The hyperfine ground state of a vacancy with 18 nuclei

A spin 1, S₁, has H = Σ A S₁·I (model values, MHz) with 3 × ¹¹B (I = 3/2, A = 10), 6 × ¹⁴N (I = 1, A = 6), 6 × ¹⁴N (I = 1, A = −12) and 3 × ¹¹B (I = 3/2, A = −30). Bound the lowest energy E₀.

Bounds are rounded outwards (lower ones down, upper ones up), term by term in the sums for δ. Errors come from the printed bounds.

E₀ is at least the sum of the minima of H's parts, and for spins a ≤ b a dot product lies between −a(b+1) and ab. Nucleus by nucleus, E₀ ≥ −3×10×1×(3/2 + 1) − 6×6×1×(1 + 1) − 6×12×1×1 − 3×30×1×(3/2) = −354.

Call the groups' total spins S₂ to S₅. A star of bonds has no sign problem, so by Perron–Frobenius the ground state has each at its largest size, K = 3×3/2 = 9/2 for S₂, 6×1 = 6 for S₃, 6×1 = 6 for S₄ and 3×3/2 = 9/2 for S₅. Lieb–Mattis gives its total spin, S = |9/2 + 6 − 6 − 9/2 − 1| = 1. The collinear state gives E₀ ≤ −1×(10×9/2 + 6×6 + 12×6 + 30×9/2) = −288, and group by group E₀ ≥ −10×1×(9/2 + 1) − 6×1×(6 + 1) − 12×1×6 − 30×1×(9/2) = −304.

Slice the couplings into nested layers, each with one coupling to a sum of spins S(…):
  4 S₁·S₂ ≥ −4×1×(9/2 + 1) = −22
  6 S₁·S(2,3) ≥ −6×1×(21/2 + 1) = −69
  −12 S₁·S₄ ≥ −12×1×6 = −72
  −30 S₁·S₅ ≥ −30×1×(9/2) = −135
So E₀ ≥ −298.

The negative couplings give at least −207, and the positive ones can be treated better. Split S₁ into 2 spins 1/2, and minimize each alone. For spin 1/2 and A > 0 the ground state has every group up and the central spin down, mixed with single flip-flops. Its energy is −ΣAK/2 − δ, where the secular equation reads δ = Σ A²K/(2ΣAK + 2δ − A). Here 2ΣAK = 162 and A²K = 10²×9/2 = 450, 6²×6 = 216. The right side falls with δ, so upper and lower bounds alternate, starting from half the largest A:
  δ ≤ 5 gives δ ≥ 450/162 + 216/166 ≥ 2.777 + 1.301 = 4.078
  δ ≥ 4.078 gives δ ≤ 450/160.156 + 216/164.156 ≤ 2.81 + 1.316 = 4.126
  δ ≤ 4.126 gives δ ≥ 450/160.252 + 216/164.252 ≥ 2.808 + 1.315 = 4.123
  δ ≥ 4.123 gives δ ≤ 450/160.246 + 216/164.246 ≤ 2.8082 + 1.3152 = 4.1234
So E₀ ≥ −207 − 2×(162/4 + 4.1234) = −296.2468.

From above, couple spins of sizes a and b to c (a ⊗ b → c), step by step. In a coupled state Sᵢ acts as gᵢS(X) (projection theorem), with g = 1 at first. Joining X to Y adds the energy G times the product S(X)·S(Y), where G = Σ A gᵢgⱼ over the bonds between them:
  Align S(1,4,5) to 23/2: g = 2/23 for spin 1, 9/23 for spin 9/2 and 12/23 for spin 6, inner bonds −12×6 − 30×4.5 = −207.
  Align S(2,3) to 21/2: g = 3/7 for spin 9/2 and 4/7 for spin 6.
  S(1,4,5) with S(2,3), 23/2 ⊗ 21/2 → 1: product (2 − 143.75 − 120.75)/2 = −131.25, G = 10×(2/23)×(3/7) + 6×(2/23)×(4/7) = 108/161, energy −2025/23.
So E₀ ≤ −207 − 2025/23 = −6786/23, with S = 1.

Diagonalizing 2862 states certifies −295.394 ≤ E₀ ≤ −295.393 MHz. Measured from the upper end, and relative to the 7.393 that it gains below the collinear state, the errors are 793% for nuclei, 116% for groups, 35% for layers, 12% for δ and 4.7% for the coupled state. At total Sᶻ = 1, ⟨Sᶻ⟩ ≈ 0.516 for S₁, −2.242 for S₂, −2.995 for S₃, 3.328 for S₄ and 2.393 for S₅.